Bounds from concavity in the spinless t–V model on the ruby lattice at n = 2/3

Spinless fermions move on an infinite two-dimensional lattice with sites A, B, C, D, E and F in each cell. Each cell's bonds, with the far end's cell offset in brackets, are of two types:
  α: A–B, A–F, B–C, C–D, D–E, E–F
  β: A–C(1,0), F–D(1,0), A–E(0,1), B–D(0,1), E–C(1,−1), F–B(1,−1)
Each site has four bonds.

  H = Σ_bonds [−t T_ij + V n_i n_j],

with T_ij = c†_i c_j + h.c. and n_i = c†_i c_i. Here t = 1 and V = 1. There are n = 2/3 fermions per site, or 4 per cell, and e is the ground-state energy per site. What do energy bounds at other values of V prove about w = ⟨∂H/∂V⟩ per site, in any ground state at V = 1?

Bounds on e and w are rounded outwards (lower ones down, upper ones up). Gaps come from the printed numbers.

Here w = ⟨n_i n_j on α bonds⟩ + ⟨n_i n_j on β bonds⟩, averaged over equivalent terms. The ground state at V = 1 is a trial state at any other V, so e(V) ≤ e(1) + (V − 1)w. A lower bound at a larger V therefore limits w from below, and one at a smaller V from above.

Lower bounds come from Anderson's argument. In a symmetry-averaged state equivalent terms have equal means, so one cell of H − μ Σ n_i has the same mean as any cluster operator h with the same total coefficient for each type of term. That mean is at least the lowest level of h over all particle numbers. All sites are equivalent. The coefficients are optimized on the sites A00 B00 F00 D01 E01 C10, and then on A00 B00 A01 B01 C01 D01 E01 F01 E02 B10 C10 C11 D11, in 6 s a point. Sites are named by position, so B10 is site B of cell (1,0). Upper bounds are from mean-field states or strips in matrix-product states of bond dimension up to 64. The gap between the two is given relative to the energy that the upper bound gains over uncorrelated sites, filled at random.

At V = 1, with sites numbered from 1 as listed, the coefficients on six sites, at μ = 4.08, round to
  h = −2.83 T_12 − 2.9 T_13 − 0.27 T_45 − 2.92 T_15 − 1.98 T_16 − 0.43 T_24 − 0.67 T_56 + 1.91 n_1 n_2 + 3.06 n_1 n_3 + 1.03 n_4 n_5 + 2.39 n_1 n_5 + 2.71 n_1 n_6 − 0.2 n_2 n_4 + 1.1 n_5 n_6 − 11.96 n_1 − 0.89 n_2 − 2.84 n_3 − 1.13 n_4 − 4.1 n_5 − 3.56 n_6.
With 0, 1, 2, … fermions the lowest levels are about 0.00, −14.52, −16.36, −17.155, −17.156, −17.150, −12.48. The proved minimum gives e ≥ [−17.1556 + 4.08 × 4]/6 ≥ −0.140. A separate certificate, not shown, has less rounded coefficients, and its own minimum over all particle numbers gives −0.139.

At V = 2, the coefficients on six sites, at μ = 7.22, round to
  h = −2.97 T_12 − 2.55 T_13 − 0.48 T_45 − 3.04 T_15 − 1.58 T_16 − 0.87 T_24 − 0.51 T_56 + 3.2 n_1 n_2 + 6.16 n_1 n_3 + 2.64 n_4 n_5 + 4.42 n_1 n_5 + 5.34 n_1 n_6 − 0.23 n_2 n_4 + 2.47 n_5 n_6 − 18.99 n_1 − 2.1 n_2 − 5.43 n_3 − 2.66 n_4 − 7.9 n_5 − 6.24 n_6.
The levels are about 0.00, −20.80, −24.27, −25.167, −25.164, −25.162, −19.32. The proved minimum gives e ≥ [−25.1671 + 7.22 × 4]/6 ≥ 0.618. A separate certificate with less rounded coefficients gives 0.619.

The table's other lower bounds, including all those on 13 sites, come from separate certificates that are not shown. Unless stated otherwise, what follows uses the better lower bound in each row.
V | lower bound, 6 sites | lower bound, 13 sites | upper bound | uncorrelated sites | gap
0 | −0.911 | −0.801 | – | – | –
0.25 | −0.717 | −0.601 | – | – | –
0.5 | −0.524 | −0.405 | −0.354 | 0.444 | 6.4%
0.75 | −0.331 | −0.210 | – | – | –
1 | −0.139 | −0.016 | 0.053 | 0.889 | 8.3%
1.5 | 0.242 | 0.365 | – | – | –
2 | 0.619 | 0.740 | 0.867 | 1.778 | 14%
3 | 1.357 | 1.472 | – | – | –
4 | 2.077 | 2.186 | – | – | –

The chords from V = 1 are:
  to 0: w ≤ (0.053 + 0.801) ≤ 0.854
  to 0.25: w ≤ (0.053 + 0.601)/0.75 ≤ 0.872
  to 0.5: w ≤ (0.053 + 0.405)/0.5 ≤ 0.916
  to 0.75: w ≤ (0.053 + 0.210)/0.25 ≤ 1.052
  to 1.5: w ≥ (0.365 − 0.053)/0.5 ≥ 0.624
  to 2: w ≥ (0.740 − 0.053) ≥ 0.687
  to 3: w ≥ (1.472 − 0.053)/2 ≥ 0.709
  to 4: w ≥ (2.186 − 0.053)/3 ≥ 0.711
So 0.711 ≤ w ≤ 0.854, from V = 4 and 0. The trial state has 0.814 (uncertified). With six sites the range is 0.674 to 0.964. The short chord to 1.5 is not the best, and over so small a step the gap 0.069 amounts to 0.14 in w.

At V = 0.5 the best chords go to 3 and 0: w ≥ (1.472 + 0.354)/2.5 ≥ 0.730 and w ≤ (−0.354 + 0.801)/0.5 ≤ 0.894, against 0.814 in the trial state.
At V = 2 the best chords go to 4 and 0: w ≥ (2.186 − 0.867)/2 ≥ 0.659 and w ≤ (0.867 + 0.801)/2 ≤ 0.834, against 0.814 in the trial state.
These two ranges overlap, so they do not prove that w changes at all. Concavity also fills in the table: e(1.25) is at least the average of −0.016 and 0.365, so at least 0.174, and at most 0.053 + 0.25 × (0.854) ≤ 0.267.